A lower bound on the ¹D° energy of Au⁷³⁺ from three moments of the distance between electrons

In Au⁷³⁺, N = 6 electrons move around a fixed nucleus of charge Z = 79. In atomic units their nonrelativistic Hamiltonian is H = Σ h_i + Σ 1/r_ij, with h = −½∇² − Z/r and the second sum over the 15 pairs. We bound E, the lowest energy with total spin S = 0, orbital angular momentum L = 2 and odd parity, in the continuum and not just in a basis set. H conserves those and the z components of S and L, so we fix them all. States and levels of H always mean those of this sector. Working is shown rounded, but the final bounds have been verified in interval arithmetic from the exact integrals. Bounds on E are rounded outwards, and the windows between them come from the printed numbers. Some other working uses unrounded values, so its last digits may not match, and a number printed as zero may only be small.

Shells and pairs
The levels of h are −Z²/2n², which is −3120.5 for the K shell (1s) and −780.125 for the L shell (2s and 2p). Call everything orthogonal to them external, or X. There h ≥ −Z²/18 = −346.7. The lowest occupation of the shells is K²L⁴, with a one-electron energy of −(3/2)Z² = −9361.5. Its only ¹D° term comes from the configuration 1s² 2s 2p³.

The mean of any function of r₁₂ in a pair state is a combination of the direct and exchange radial integrals F^k and G^k of its k-th Legendre component. For Z = 1 these are:
integral | r₁₂ | 1/r₁₂ | 1/r₁₂²
F⁰(1s,1s) | 35/16 | 5/8 | 2/3
F⁰(1s,2s) | 1007/162 | 17/81 | 0.09007
G⁰(1s,2s) | −896/19683 | 16/729 | 512/10935
F⁰(1s,2p) | 2549/486 | 59/243 | 0.08833
G¹(1s,2p) | −896/2187 | 112/2187 | 256/3645
F⁰(2s,2s) | 2167/256 | 77/512 | 4/105
F⁰(2s,2p) | 2001/256 | 83/512 | 17/420
G¹(2s,2p) | −837/256 | 45/512 | 3/56
F⁰(2p,2p) | 1815/256 | 93/512 | 11/210
F²(2p,2p) | −165/256 | 45/512 | 2/21

They scale as 1/Z, Z and Z². Here are the pair states at Z = 79, with the mean number of pairs that the ¹D° term has in each.
pair | number | integrals | ⟨r₁₂⟩ | ⟨1/r₁₂⟩ | ⟨1/r₁₂²⟩
1s² ¹S | 1 | F⁰ | 0.02769 | 49.38 | 4161
1s2s ¹S | 1/2 | F⁰ + G⁰ | 0.07811 | 18.31 | 854.3
1s2s ³S | 3/2 | F⁰ − G⁰ | 0.07926 | 14.85 | 269.9
1s2p ¹P° | 3/2 | F⁰ + (1/3)G¹ | 0.06466 | 20.53 | 697.4
1s2p ³P° | 9/2 | F⁰ − (1/3)G¹ | 0.06812 | 17.83 | 405.2
2s² ¹S | 0 | F⁰ | 0.1071 | 11.88 | 237.8
2s2p ¹P° | 3/2 | F⁰ + (1/3)G¹ | 0.08515 | 15.12 | 364.1
2s2p ³P° | 3/2 | F⁰ − (1/3)G¹ | 0.1127 | 10.49 | 141.2
2p² ¹S | 0 | F⁰ + (2/5)F² | 0.08648 | 17.13 | 564.7
2p² ³P | 3/2 | F⁰ − (1/5)F² | 0.09138 | 12.96 | 208.0
2p² ¹D | 3/2 | F⁰ + (1/25)F² | 0.08942 | 14.63 | 350.7
The pairs 2s² ¹S and 2p² ¹S have the same symmetry. The element between them, −G¹(2s,2p)/√3, is 0.02389 for r₁₂ and −4.009 for 1/r₁₂.

The upper bound
Summed over the pairs, the repulsion is 49.38 + (1/2)·18.31 + (3/2)·14.85 + (3/2)·20.53 + (9/2)·17.83 + (3/2)·15.12 + (3/2)·10.49 + (3/2)·12.96 + (3/2)·14.63 = 271.6, so the hydrogenic state has the energy −9089.9. With Z − q in place of Z in its orbitals, it has −(3/2)(Z² − q²) + 3.439(Z − q). That is least at q = 1.15, and gives E ≤ −9091.8. Hydrogenic orbitals with the separate charges 78.6 for 1s, 77.3 for 2s and 76.4 for 2p, made orthogonal in order of n, give E ≤ −9093.1.

A first lower bound
Bazley's inequality says that 1/r₁₂ ≥ Π(Π r₁₂ Π)⁻¹Π for any projector Π on pair states. For each pair we may choose Π according to where the other electrons are, since that commutes with everything that acts on the pair. Take Π to project on the KK, KL or LL pair states, whichever makes the number of K electrons 2. The resulting Hamiltonian conserves the occupation of the shells. With two K electrons, each pair within the K and L shells keeps a repulsion of 1/⟨r₁₂⟩. The exception is 2s² ¹S with 2p² ¹S, whose 2 × 2 matrix has to be inverted. That gives them 9.946 and 12.32, with −2.748 between them. All other pairs keep nothing.

In K²L⁴ the repulsion kept is 36.11 + (1/2)·12.80 + (3/2)·12.62 + (3/2)·15.47 + (9/2)·14.68 + (3/2)·11.74 + (3/2)·8.870 + (3/2)·10.94 + (3/2)·11.18 = 214.8, which gives an energy of −9146.7. In K²L³X, the K and L electrons must have spin 1/2. Of such terms, 1s² 2s² 2p with 1s² 2p³ ²P° keeps the least repulsion, 36.11 + 12.80 + 3·12.62 + (1/2)·15.47 + (3/2)·14.68 + 9.946 + (1/2)·11.74 + (3/2)·8.870 = 145.6 in 1s² 2s² 2p, likewise 159.3 in 1s² 2p³, and −2.2 between them. The lower eigenvalue of that matrix is 145.3. In the same way, each other occupation that occurs in the sector has a floor under its energy.
occupation | one-electron energy ≥ | lowest term | repulsion kept | floor
K²L³X | −8928.1 | 1s² 2s² 2p with 1s² 2p³ ²P° | 145.3 | −8782.8
K²L²X² | −8494.7 | 1s² 2s² with 1s² 2p² ¹S | 96.1 | −8398.6
KL⁵ | −7021.1 | – | 0 | −7021.1
KL⁴X | −6587.7 | – | 0 | −6587.7
KL³X² | −6154.3 | – | 0 | −6154.3
L⁵X | −4247.3 | – | 0 | −4247.3
L⁴X² | −3813.9 | – | 0 | −3813.9
Of the remaining occupations that symmetry doesn't rule out, K²LX³ has the lowest floor, −7999.9.
Every floor is higher, so E ≥ −9146.7.

Spending the spare energy
The other occupations have energy to spare, and we can trade it for more repulsion in the lowest one. Write V = 1/r₁₂, W = Π(Π r₁₂ Π)⁻¹Π and Q = 1 − Π. Bazley's inequality loses Δ = ΠVΠ − W. For any operator Y, expanding (1 − r₁₂Y)†V(1 − r₁₂Y) ≥ 0 gives V ≥ Y + Y† − Y†r₁₂Y. With Y = (1 − τ)W + τVΠ, that is V ≥ ΠVΠ − (1 − τ)²Δ + τ(QVΠ + ΠVQ). The last term takes the pair out of Π, and we remove it by completing a square with any κ > 0:
V ≥ ΠVΠ − (1 − τ)²Δ − τ²σ²/κ − κQ, where σ² = ΠV²Π − (ΠVΠ)².
The best τ is Δκ/(Δκ + σ²), which recovers τΔ. In return, a pair that is outside Π now attracts with strength κ. We use this only where the other electrons' shells are those of K²L⁴ less a pair in Π, with its own κ and τ for KK, KL and LL pairs, and keep Bazley's inequality elsewhere.

For example, 1s2p ³P° has Δ = 17.83 − 1/0.06812 = 3.15 and σ² = 405.2 − 17.83² = 87.2. For small κ a class of pairs recovers about κΔ²/σ². Summed over the pairs:
pairs | Δ | σ² | Δ²/σ²
KK | 13.3 | 1723 | 0.10
KL | 27.9 | 1140 | 0.68
LL | 15.7 | 515 | 0.48

Each other occupation pays for every pair whose removal leaves the same shells as removing a pair from K²L⁴. Its spare energy, the height of its floor above −9146.7, has to cover both that payment and the gain in the bound.
occupation | spare energy | payment
K²L³X | 363.9 | 2κ_KL + 3κ_LL
K²L²X² | 748.1 | κ_LL
KL⁵ | 2126 | 5κ_KK + 10κ_KL
KL⁴X | 2559 | κ_KK + 4κ_KL
KL³X² | 2992 | κ_KL
L⁵X | 4899 | 5κ_KK
L⁴X² | 5333 | κ_KK

The occupation with the least to spare for each payment is K²L³X. A unit of its spare energy buys at first 0.68/2 = 0.34 from KL pairs or 0.48/3 = 0.16 from LL pairs. It pays nothing for KK pairs, so only the other occupations limit κ_KK. We optimize the prices in several forms, to two digits, and note which occupation has the least left over.
form | κ_KK | κ_KL | κ_LL | least left over | gain
all equal | 66 | 66 | 66 | K²L³X | 32.2
only KK pairs | 420 | 0 | 0 | KL⁵ | 10.1
only KK and KL pairs | 170 | 120 | 0 | KL⁵ | 28.3
only KK and LL pairs | 420 | 0 | 110 | KL⁵ | 22.2
all free | 240 | 85 | 52 | K²L³X | 37.1

The proof
KK pairs: σ²/κ is 1723/240 = 7.18, so take τ = 0.65 ≈ 13.3/(13.3 + 7.18). The loss is 0.35²·13.3 + 0.65²·7.18 = 4.66.
KL pairs: σ²/κ is 1140/85 = 13.4, so take τ = 0.68 ≈ 27.9/(27.9 + 13.4). The loss is 0.32²·27.9 + 0.68²·13.4 = 9.06.
LL pairs: σ²/κ is 515/52 = 9.90, so take τ = 0.61 ≈ 15.7/(15.7 + 9.90). The loss is 0.39²·15.7 + 0.61²·9.90 = 6.07.
So K²L⁴ keeps a repulsion of 271.6 − 19.7 = 251.9, for an energy of −9109.6. After paying, the lowest other floors are −8782.8 − 2·85 − 3·52 = −9108.8 for K²L³X, −7021.1 − 5·240 − 10·85 = −9071.1 for KL⁵ and −8398.6 − 52 = −8450.6 for K²L²X².

Result
−9109.7 ≤ E ≤ −9093.1. The window of 16.6 is 6.1% of the hydrogenic state's repulsion, where Bazley's inequality alone left 53.6.